A Schur complement for the spin-1 XXZ model on the complete bipartite graph of 2 + 3 sites

The bonds ⟨ij⟩ are 1–3, 1–4, 1–5, 2–3, 2–4, 2–5. H = Σ J [SᵢˣSⱼˣ + SᵢʸSⱼʸ + Δ SᵢᶻSⱼᶻ], in the sector whose total Sᶻ is N below its maximum. Enclose the lowest eigenvalue E₀ for
  (a) N = 5; J = 2; Δ = −2
  (b) N = 5; J = 2; Δ = 2
  (c) N = 5; J = 2; Δ = 1/2

Bounds, including intermediate ones, are rounded outwards (lower ones down, upper ones up). Percentages come from the rounded numbers as printed.

(a) Turn sites 1 and 2 by π about z, which reverses the sign of the transverse terms (Marshall). Label each site by its number m of steps down from Sᶻ = 1, and write each coefficient as ψ times the root of the product of the binomial coefficients C(2, m). No off-diagonal element is positive, so by Perron–Frobenius some ground state is nonnegative and has every symmetry. Up to the site permutations (3 4 5), (1 2) and (3 4), and flipping all spins, the amplitudes (with their weights) are ψ₁ on 22100 (12), ψ₂ on 21200 (24), ψ₃ on 21110 (96), ψ₄ on 20210 (24), ψ₅ on 20111 (16), ψ₆ on 11210 (48), ψ₇ on 11111 (32). The weight w counts the configurations that share an amplitude, times that product. H is symmetric for the squared norm Σ wψ², and ⟨H⟩ = Σ wψ(Hψ)/Σ wψ². On the amplitudes, H acts as
  (Hψ)₁ = 16ψ₁ − 4ψ₂ − 16ψ₃
  (Hψ)₂ = −2ψ₁ + 4ψ₂ − 4ψ₄ − 8ψ₆
  (Hψ)₃ = −2ψ₁ + 4ψ₃ − 2ψ₄ − 2ψ₅ − 4ψ₆ − 4ψ₇
  (Hψ)₄ = −4ψ₂ − 8ψ₃
  (Hψ)₅ = −12ψ₃
  (Hψ)₆ = −4ψ₂ − 8ψ₃
  (Hψ)₇ = −12ψ₃

Single out ψ₄, which has the lowest diagonal entry. Call its index a, and write Hₐₖ for the coefficient of ψₖ in (Hψ)ₐ. The block Q of the other amplitudes has no positive off-diagonal element. So for any positive vector u, it exceeds the diagonal matrix of the ratios dₖ = (Qu)ₖ/uₖ by a sum of squares. Eliminating those amplitudes then proves H ≥ E, if E is below every dₖ and Σₖ HₐₖHₖₐ/(dₖ − E) ≤ Hₐₐ − E. With u = (7, 9, 9, 10, 10, 10) the ratios are −68/7, −58/9, −26/3, −54/5, −54/5, −54/5, and E = −10.88 passes:
  16/(−58/9 + 10.88) + 16/(−26/3 + 10.88) ≤ 10.8362 ≤ 10.88.

With u = (27, 36, 36, 40, 40, 40) the ratios are −32/3, −115/18, −155/18, −54/5, −54/5, −54/5, and E = −10.83 passes:
  16/(−115/18 + 10.83) + 16/(−155/18 + 10.83) ≤ 10.8136 ≤ 10.83.

For an upper bound, ψ = (5, 7, 7, 8, 8, 8, 8) has Hψ = (−60, −78, −78, −84, −84, −84, −84) and ⟨H⟩ = (−3600 − 13104 − 52416 − 16128 − 10752 − 32256 − 21504)/(300 + 1176 + 4704 + 1536 + 1024 + 3072 + 2048) = −832/77 ≤ −10.8051. Ignoring the degeneracy H₄₄ = H₅₅ = H₆₆ = H₇₇, second-order perturbation theory, Hₐₐ − Σₖ HₐₖHₖₐ/(Hₖₖ − Hₐₐ), gives −4 − 4 = −8, provably too high.

Hence −10.83 ≤ E₀ ≤ −10.8051, a gap of 0.23% of the trial energy's depth below the best unsymmetrized configuration (at 0). Numerically (uncertified) E₀ ≈ −10.8113, so the lower bound has 75% of the slack.

(b) Now
  (Hψ)₁ = −16ψ₁ − 4ψ₂ − 16ψ₃
  (Hψ)₂ = −2ψ₁ − 4ψ₂ − 4ψ₄ − 8ψ₆
  (Hψ)₃ = −2ψ₁ − 4ψ₃ − 2ψ₄ − 2ψ₅ − 4ψ₆ − 4ψ₇
  (Hψ)₄ = −4ψ₂ − 8ψ₃
  (Hψ)₅ = −12ψ₃
  (Hψ)₆ = −4ψ₂ − 8ψ₃
  (Hψ)₇ = −12ψ₃

Single out ψ₁. With u = (1, …, 1) the ratios are −16, −16, −12, −12, −12, −12, and E = −22.33 passes:
  8/(−16 + 22.33) + 32/(−16 + 22.33) ≤ 6.3192 ≤ −16 + 22.33 = 6.33.

With u = (3, 3, 2, 2, 2, 2) the ratios are −12, −12, −18, −18, −18, −18, and E = −20.64 passes:
  8/(−12 + 20.64) + 32/(−12 + 20.64) ≤ 4.6297 ≤ −16 + 20.64 = 4.64.

For an upper bound, ψ = (23, 5, 5, 3, 3, 3, 3) has Hψ = (−468, −102, −102, −60, −60, −60, −60) and ⟨H⟩ = (−129168 − 12240 − 48960 − 4320 − 2880 − 8640 − 5760)/(6348 + 600 + 2400 + 216 + 144 + 432 + 288) ≤ −20.3268. Second-order perturbation theory gives −16 − 2/3 − 8/3 ≈ −19.333, provably too high.

Hence −20.64 ≤ E₀ ≤ −20.3268, a gap of 7.2% of the trial energy's depth below the best unsymmetrized configuration (at −16). Numerically E₀ ≈ −20.3274, so the lower bound has over 99% of the slack.

(c) Now
  (Hψ)₁ = −4ψ₁ − 4ψ₂ − 16ψ₃
  (Hψ)₂ = −2ψ₁ − ψ₂ − 4ψ₄ − 8ψ₆
  (Hψ)₃ = −2ψ₁ − ψ₃ − 2ψ₄ − 2ψ₅ − 4ψ₆ − 4ψ₇
  (Hψ)₄ = −4ψ₂ − 8ψ₃
  (Hψ)₅ = −12ψ₃
  (Hψ)₆ = −4ψ₂ − 8ψ₃
  (Hψ)₇ = −12ψ₃

Single out ψ₁. With u = (1, …, 1) the ratios are −13, −13, −12, −12, −12, −12, and E = −16.32 passes:
  8/(−13 + 16.32) + 32/(−13 + 16.32) ≤ 12.0482 ≤ −4 + 16.32 = 12.32.

With u = (6, 6, 5, 5, 5, 5) the ratios are −11, −11, −72/5, −72/5, −72/5, −72/5, and E = −14.73 passes:
  8/(−11 + 14.73) + 32/(−11 + 14.73) ≤ 10.7239 ≤ −4 + 14.73 = 10.73.

For an upper bound, ψ = (9, 5, 5, 4, 4, 4, 4) has Hψ = (−136, −71, −71, −60, −60, −60, −60) and ⟨H⟩ = (−14688 − 8520 − 34080 − 5760 − 3840 − 11520 − 7680)/(972 + 600 + 2400 + 384 + 256 + 768 + 512) = −7174/491 ≤ −14.6109. Second-order perturbation theory gives −4 − 8/3 − 32/3 ≈ −17.333, provably too low.

Hence −14.73 ≤ E₀ ≤ −14.6109, a gap of 1.1% of the trial energy's depth below the best unsymmetrized configuration (at −4). Numerically E₀ ≈ −14.6180, so the lower bound has 94% of the slack.